Ground-state bootstrap of a Kerr oscillator and one linear mode with two-photon driving

Bosonic modes a and b have, with no cut-off on the number of quanta,
  H = a†²a² − a†a + 0.25(a†² + a²) + b†b + 0.25(a†b + b†a) + (a†b† + ab).
Bound its lowest eigenvalue E₀ on both sides.

Bounds, including derived ones, are rounded outwards (lower ones down, upper ones up). Widths, growth factors and percentages come from the printed numbers, and keep two significant digits.

Means are taken in a ground state, averaged over (a, b) → (−a, −b) and complex conjugation, so they are real. The equations of motion are
  [a, H] = 2a†a² + 0.5a† − a + b† + 0.25b
  [b, H] = a† + 0.25a + b
Stationarity, ⟨[O, H]⟩ = 0, gives
  O = a²: 4⟨a†a³⟩ + ⟨a†a⟩ + 0.5⟨ab⟩ + 2⟨b†a⟩ + 0.5 = 0
  O = a†b: −2⟨a†b†a²⟩ + ⟨a²⟩ + 0.25⟨a†a⟩ − 0.5⟨ab⟩ + 2⟨b†a⟩ − ⟨b²⟩ − 0.25⟨b†b⟩ = 0
  O = ab: 2⟨a†a²b⟩ + 0.25⟨a²⟩ + ⟨a†a⟩ + 0.5⟨b†a⟩ + 0.25⟨b²⟩ + ⟨b†b⟩ + 1 = 0
  O = b²: 0.5⟨ab⟩ + 2⟨b†a⟩ + 2⟨b²⟩ = 0
No operator lowers the ground energy, so ⟨O†[H, O]⟩ ≥ 0:
  O = a: −2⟨a†²a²⟩ − 0.5⟨a²⟩ + ⟨a†a⟩ − ⟨ab⟩ − 0.25⟨b†a⟩ ≥ 0
  O = a†: 2⟨a†²a²⟩ + 0.5⟨a²⟩ + 3⟨a†a⟩ + ⟨ab⟩ + 0.25⟨b†a⟩ − 1 ≥ 0
  O = b: −⟨ab⟩ − 0.25⟨b†a⟩ − ⟨b†b⟩ ≥ 0
  O = b†: ⟨ab⟩ + 0.25⟨b†a⟩ + ⟨b†b⟩ + 1 ≥ 0
  O = a†a: −⟨a²⟩ − ⟨ab⟩ − 0.25⟨b†a⟩ ≥ 0
  O = a†b: 2⟨a†²b†a²b⟩ − ⟨a†a²b⟩ − 0.25⟨a†b†a²⟩ + 0.5⟨b†a²b⟩ + 2⟨a†b†ab⟩ + ⟨b†ab²⟩ + 0.25⟨b†²ab⟩ − 2⟨ab⟩ − 0.25⟨b†a⟩ − 2⟨b†b⟩ ≥ 0

A product of two consecutive integers is nonnegative, so it may be subtracted:
  H − 0.944(a†a − 1)(a†a − 2) − 0.056(a†a − 2)(a†a − 3) = 0.25(a†² + a²) + 1.112a†a + (a†b† + ab) + 0.25(a†b + b†a) + b†b − 2.224
This equals −3.064 + v†Gv, where the positive pivots of G's Gaussian elimination show that it is a sum of squares:
  v = (b, b†, a, a†), G = [0.62, 0, 0.16, 0.52; 0, 0.38, 0.48, 0.09; 0.16, 0.48, 0.652, 0.25; 0.52, 0.09, 0.25, 0.46], pivots ≈ 0.62, 0.38, 0.0044, 0.0015
So E₀ ≥ −3.064. With squares only, the optimum has ⟨(a†a − 1)(a†a − 2)⟩ = −0.25, which no whole number of quanta allows. Imposing (a†a − 1)(a†a − 2) ≥ 0 and (a†a − 2)(a†a − 3) ≥ 0, chosen near the mean number of quanta that diagonalization gives, closes 18% of its distance from the best upper bound found below.

By themselves, squares O†O with O above weight 2 add nothing, since their leading terms can't cancel. They count in the rows that impose both ⟨O†O⟩ ≥ 0 and ⟨O†[H, O]⟩ ≥ 0, which do not use the products. The weights are 1 for a and 2 for b. The table has the least and greatest ⟨H⟩ that the constraints allow, for all O up to a weight, from exactly checked semidefinite duals. The width between them is relative to 1.07, the best upper bound's gain over the best coherent state, whose energy is about −1.063.

constraints | free moments | lower | upper | width | seconds
squares only | 9 | −3.241 | none | — | 0.02
squares and such products | 9 | −3.047 | none | — | 0.03
both, weight 2 | 9 | −3.241 | −1.244 | 1.9 | 0.05
both, weight 3 | 20 | −2.658 | −1.579 | 1.0 | 0.4
both, weight 4 | 35 | −2.161 | −2.013 | 0.14 | 0.4
both, weight 5 | 58 | −2.1358 | −2.117 | 0.018 | 1
both, weight 6 | 86 | −2.1337841 | −2.13320 | 5.5×10⁻⁴ | 7
both, weight 7 | 125 | −2.13377692 | −2.13377690 | 1.9×10⁻⁸ | 40

A trial state with 30 oscillator states a mode gives E₀ ≤ −2.13377691. With constraints left out at weight 5, each bound's distance from the opposite end of the best interval, [−2.13377692, −2.13377691], grows by the factor in brackets:

restriction | lower | upper
O above weight 2 only annihilates | −3.241 (×550) | −1.244 (×53)
O above weight 2 has at most one creation operator | −2.169 (×17) | −1.948 (×11)
no O above weight 2 mixes modes | −2.255 (×60) | −1.732 (×24)
⟨O†[H, O]⟩ ≥ 0 only to weight 4, stationarity kept | −2.1437 (×4.9) | −2.066 (×4.0)
⟨O†O⟩ only to weight 4 | −2.1382 (×2.2) | −2.109 (×1.5)

With ⟨H⟩ at most the trial state's energy, the constraints bound other means, beside uncertified values.

mean of | certified at weight 5 | an optimum with squares only
a†a | [1.408, 1.442] | 1.56
b†b | [0.95, 1.11] | 1.76
a†²a² | [1.074, 1.085] | 0.88
a†² + a² | [0.328, 0.376] | −0.098
a†b + b†a | [−1.393, −1.296] | −0.83
a†b† + ab | [−2.67, −2.47] | −4.09
a†b†ab | [1.79, 2.04] | not fixed

The best coherent state, rounded to a = −1 and b = 1.3, gives E₀ ≤ −1.060. On the Fock states |1, 0⟩, |1, 2⟩, |2, 1⟩, |2, 3⟩, |3, 2⟩,
  H = [−1, 0, √2, 0, 0; 0, 1, 0.5, √6, 0.25√6; √2, 0.5, 1, 0, √6; 0, √6, 0, 3, 0.75; 0, 0.25√6, √6, 0.75, 5],
and the vector (1, 0.16, −0.7, −0.12, 0.24) gives E₀ ≤ −1.98. The ratio ⟨a†²a²⟩/⟨a†a⟩² is in [0.516, 0.548], so the number distribution is narrower than Poisson's. The covariance of a†a and b†b is positive, in [0.18, 0.71].